Two-photon Rabi model with a Kerr term: can a converged truncation be trusted?

A doublet (σz = ±1, σ₊ = σ₋† = |↑⟩⟨↓|) couples to an untruncated oscillator a. In units of a's quantum,
H = a†a + 4σz + 0.0001a†²a² + 0.45(a² + a†²)(σ₊ + σ₋).
Among the states that H connects to |0,↓⟩ (no quanta), the lowest level seems to settle when a few are kept. Is that plateau the sector's ground energy?

Bounds are rounded outwards (lower ones down, upper ones up). Gaps and percentages come from the printed numbers, and the percentage for the plateau is rounded up.

a²σ₊ annihilates |0,↓⟩, and a†²σ₊ and a†²σ₋ alternately generate |0,↓⟩, |2,↑⟩, |4,↓⟩, |6,↑⟩, |8,↓⟩, …. In this chain d(n) = ⟨n|H|n⟩ and β(n) = ⟨n−1|H|n⟩², counting sites from 0.
|4j,↓⟩: d(2j) = 4j − 4 + 0.0001(4j)(4j−1) = 0.0016j² + 3.9996j − 4, β(2j) = 0.2025(4j)(4j−1).
|4j+2,↑⟩: d(2j+1) = (4j+2) + 4 + 0.0001(4j+2)(4j+1) = 0.0016j² + 4.0012j + 6.0002, β(2j+1) = 0.2025(4j+2)(4j+1).
Thus d = −4, 6.0002, 0.0012, 10.003, 4.0056, 14.009, 8.0132, 18.0182, … and β = 0, 0.405, 2.43, 6.075, 11.34, 18.225, 26.73, 36.855, ….

Cut after sites 1, 2, 3, 4, 6 and 8, the chain gives the upper bounds −4.04033649, −4.04289247, −4.04322006, −4.04326185, −4.04326989 and −4.04327015.

Further along, a flat wave of alternating sign has about this energy:
n | (d(n) + d(n+1))/2 | β(n+1) | β(n+2) | mean d minus both √β
2 | 5.0021 | 6.075 | 11.34 | −0.830
4 | 9.0073 | 18.225 | 26.73 | −0.432
10 | 21.0421 | 93.555 | 111.78 | 0.797
20 | 41.1641 | 348.705 | 383.13 | 2.92
40 | 81.6481 | 1345.005 | 1411.83 | 7.40
100 | 205.0201 | 8221.905 | 8385.93 | 22.8
200 | 417.0401 | 32643.405 | 32969.43 | 54.8
400 | 865.0801 | 130086.405 | 130736.43 | 143

For any weight q > 0, a link can lower the energy by at most qψ(n)² + (β/q)ψ(n−1)², by a completed square. So H ≥ diag R, with R(n) = d(n) − q(n) − β(n+1)/q(n+1) and q(0) = 0. The weights q(2j) = 0.625(4j) and q(2j+1) = 0.625(4j+2) give
R(2j) = 0.0016j² + 3.9996j − 4 − 0.625(4j) − 0.324(4j+1) = 0.0016j² + 0.2036j − 4.324,
R(2j+1) = 0.0016j² + 4.0012j + 6.0002 − 0.625(4j+2) − 0.324(4j+3) = 0.0016j² + 0.2052j + 3.7782.
So the lowest energy is E ≥ R(0) = −4.324.

Now keep up to 8 sites exact. For the tail, q(2j) = 0.5(4j) and q(2j+1) = 0.5(4j+2) give
R(2j) = 0.0016j² + 3.9996j − 4 − 0.5(4j) − 0.405(4j+1) = 0.0016j² + 0.3796j − 4.405,
R(2j+1) = 0.0016j² + 4.0012j + 6.0002 − 0.5(4j+2) − 0.405(4j+3) = 0.0016j² + 0.3812j + 3.7852.
Beyond site 7, R(n) ≥ R(8) = −2.861 ≥ x = −4.04329, so there the pivots of H − x, eliminated inwards by p(n) = d(n) − x − β(n+1)/p(n+1), are at least q(n). From q(8) = 8, rounding down:
p(7): 22.06149 − 48.6/8 → 15.98649
p(6): 12.05649 − 36.855/15.98649 → 9.7511
p(5): 18.05229 − 26.73/9.7511 → 15.31106
p(4): 8.04889 − 18.225/15.31106 → 6.85857
p(3): 14.04629 − 11.34/6.85857 → 12.39288
p(2): 4.04449 − 6.075/12.39288 → 3.55428
p(1): 10.04349 − 2.43/3.55428 → 9.3598
p(0): 0.04329 − 0.405/9.3598 → 0.00001
All are positive, so E ≥ −4.04329. Each row below is a separate certificate, whose pivots keep more digits than the worked ones. With S = d(0) − E ≈ 0.0433:
last site kept | lower (pivots) | upper (chain cut there) | gap/S | time
1 | −4.0459 | −4.0403 | 0.13 | 3 ms
2 | −4.0458 | −4.0428 | 0.069 | 6 ms
3 | −4.043317 | −4.043220 | 0.0022 | 4 ms
4 | −4.043306 | −4.043261 | 0.0010 | 3 ms
6 | −4.0432711 | −4.0432698 | 3.0e-5 | 4 ms
7 | −4.04327023 | −4.04327011 | 2.8e-6 | 5 ms

So the plateau is the lowest level, to within 0.0002% of S. The last trial state peaks on site 0, |0,↓⟩, with ⟨a†a⟩ ≈ 0.0130 and ⟨σz⟩ ≈ −0.991 (uncertified). The first bound is short by 648% of S.